Sums of squares for the gap of a 4-state chain with a matrix-product ground state

On an infinite chain with the states |0⟩, |1⟩, |2⟩, |3⟩, Ω has amplitudes ⋯A(s₁)A(s₂)⋯, where
A(0) = [[1,1], [1,0]]
A(1) = [[1,0], [0,1]]
A(2) = [[1,0], [1,1]]
A(3) = [[0,0], [0,2]]
In H = Σhᵢ, each h projects 2 adjacent sites on the kernel of their density matrix in Ω. Bound the bulk gap Δ.

All bounds are rounded outwards (lower ones down, upper ones up). The percentage width comes from the printed bounds, as does the factor after “at least”, which is rounded down.

The entries of A(s₁)A(s₂) give the 2-site states that occur in Ω:
(1,1): 2|00⟩ + |01⟩ + 2|02⟩ + |10⟩ + |11⟩ + |12⟩ + |20⟩ + |21⟩ + |22⟩
(1,2): |00⟩ + |01⟩ + |02⟩ + 2|03⟩ + |10⟩ + |20⟩
(2,1): |00⟩ + |01⟩ + |02⟩ + |10⟩ + |12⟩ + 2|20⟩ + |21⟩ + 2|22⟩ + 2|30⟩ + 2|32⟩
(2,2): |00⟩ + |11⟩ + |12⟩ + 2|13⟩ + |20⟩ + |21⟩ + |22⟩ + 2|23⟩ + 2|31⟩ + 2|32⟩ + 4|33⟩
They span 4 of 16 dimensions. Products of length 1 span all 2×2 matrices and 2 sites have exactly 4 zero-energy states. So on any longer stretch those differ only by their end indices, and Ω is the infinite chain's only one. The range of h is the orthogonal complement, spanned by these vectors:
|01⟩ − |10⟩
|12⟩ − |21⟩
|13⟩ − |23⟩
|13⟩ − |31⟩
|00⟩ − |01⟩ − |11⟩
|11⟩ − |22⟩ + |30⟩
|13⟩ + |30⟩ − |32⟩
|13⟩ + |31⟩ − |33⟩
|02⟩ − |20⟩ − |21⟩ + |32⟩
|11⟩ − |12⟩ − |21⟩ + |22⟩
|01⟩ − |02⟩ + |10⟩ + |12⟩ − |20⟩
|01⟩ − |03⟩ + |10⟩ − |12⟩ + |13⟩ − |21⟩

The transfer map E(X) = ΣA(s)XA(s)ᵀ is [[3,1,1,1], [2,2,1,0], [2,1,2,0], [2,1,1,6]] on X₁₁,X₁₂,X₂₁,X₂₂. From (x − 1)²(x − 4)(x − 7) = 0 its top eigenvalue is λ = 7, with left eigenvector L = [[2,1], [1,2]] and right R = [[2,1], [1,6]]. The next in modulus is 4, so the correlation length is 1.79.

One site has density matrix [[30,17,24,18], [17,18,22,26], [24,22,30,30], [18,26,30,48]]/126. A single mode Σₓe^(ikx)(Oₓ − ⟨O⟩)Ω is orthogonal to Ω, so Δ is at most its energy f/S, where f and S are the Fourier sums over all x of ⟨O₀†HOₓ⟩ and of the connected Cₓ = ⟨O₀†Oₓ⟩. Cₓ and S come from unrounded values. The 9 best distinct bounds from the |s⟩⟨t|, with k the best multiple of π/2 or π/3 for each O:
O | ⟨O⟩ | C₀, C₁, C₂ | f | k | S | Δ ≤
|0⟩⟨0| | 5/21 | 80/441, 16/441, 64/3087 | 0.197 − 0.0217 cos k | 0 | 464/1323 | 0.500
|0⟩⟨1| | 17/126 | 0.125, 0.0158, 0.00982 | 0.1173 − 0.01884 cos k | 0 | 0.2027 | 0.486
|0⟩⟨2| | 4/21 | 89/441, 25/882, 50/3087 | 0.1932 − 0.009084 cos k | 0 | 442/1323 | 0.552
|0⟩⟨3| | 1/7 | 53/147, −1/63, 5/3087 | 0.313 − 0.127 cos k | 0 | 152/441 | 0.540
|2⟩⟨0| | 4/21 | 89/441, 25/882, 50/3087 | 0.2901 − 0.01436 cos k | 0 | 442/1323 | 0.826
|3⟩⟨0| | 1/7 | 32/147, −1/63, 5/3087 | 0.1973 − 0.06845 cos k | 0 | 89/441 | 0.639
|3⟩⟨1| | 13/63 | 398/3969, 47/3969, 0.00601 | 0.0934 − 0.0123 cos k | 0 | 601/3969 | 0.536
|3⟩⟨2| | 5/21 | 80/441, 1/147, 1/1029 | 0.159 − 0.0186 cos k | 0 | 29/147 | 0.712
|3⟩⟨3| | 8/21 | 104/441, 32/441, 128/3087 | 0.204 − 0.0274 cos k | 0 | 760/1323 | 0.308
Optimizing a plane wave of one tensor B that replaces the A's on 1, 2, 3, 4 sites (12, 48, 192, 768 parameters, 5 s) gives Δ ≤ 0.0579, 0.0577, 0.0577, 0.0577 at k = 0.

Lower bounds. Let εₘ be the least nonzero level of m consecutive terms with open ends. Terms more than 1 apart commute, so their products are ≥ 0, and ‖h‖ ≤ 1. Squaring the block and adding its translates, as Knabe did, then gives Δ ≥ (mεₘ − 1)/(m − 1), which no length below makes positive. More flexibly, a semidefinite program makes Σᵢⱼhᵢhⱼ/(m − |i − j|) − γΣhᵢ/m + Y⊗1 − 1⊗Y ≥ 0 on the block, where Y acts on the excited states of m − 1 terms, within each class of strings that they connect. Over all translates Y cancels and only distant products are missing, so H² ≥ γH and Δ ≥ γ.
m | largest matrix | εₘ ≥ | unknowns in Y | γ | seconds
2 | 64 | 0.2658 | 78 | 0.0462 | 0.07
3 | 256 | 0.1481 | 1830 | 0.0549 | 5

What mattered at m = 3. Each version of that inequality is limited by a worst block state (uncertified), whose products at distance 0, 1, … add up to about the best γ, in units of its energy. With Y = 0 it has 25, 50, 25% of its energy on successive terms, whereas Y forces equal shares.
version | products by distance | γ
Y = 0 | 1.000, −1.278, 0.0004 | none
no products beyond distance 1 | 1.0000, −0.9508 | 0.0491
full | 1.0000, −0.9477, 0.0026 | 0.0549

So 0.0549 ≤ Δ ≤ 0.0577, a width of 4.9% of the upper bound. The level ε₃ exceeds Δ by a factor of at least 2.5. A ring of 7 sites has gap 0.0569 (uncertified).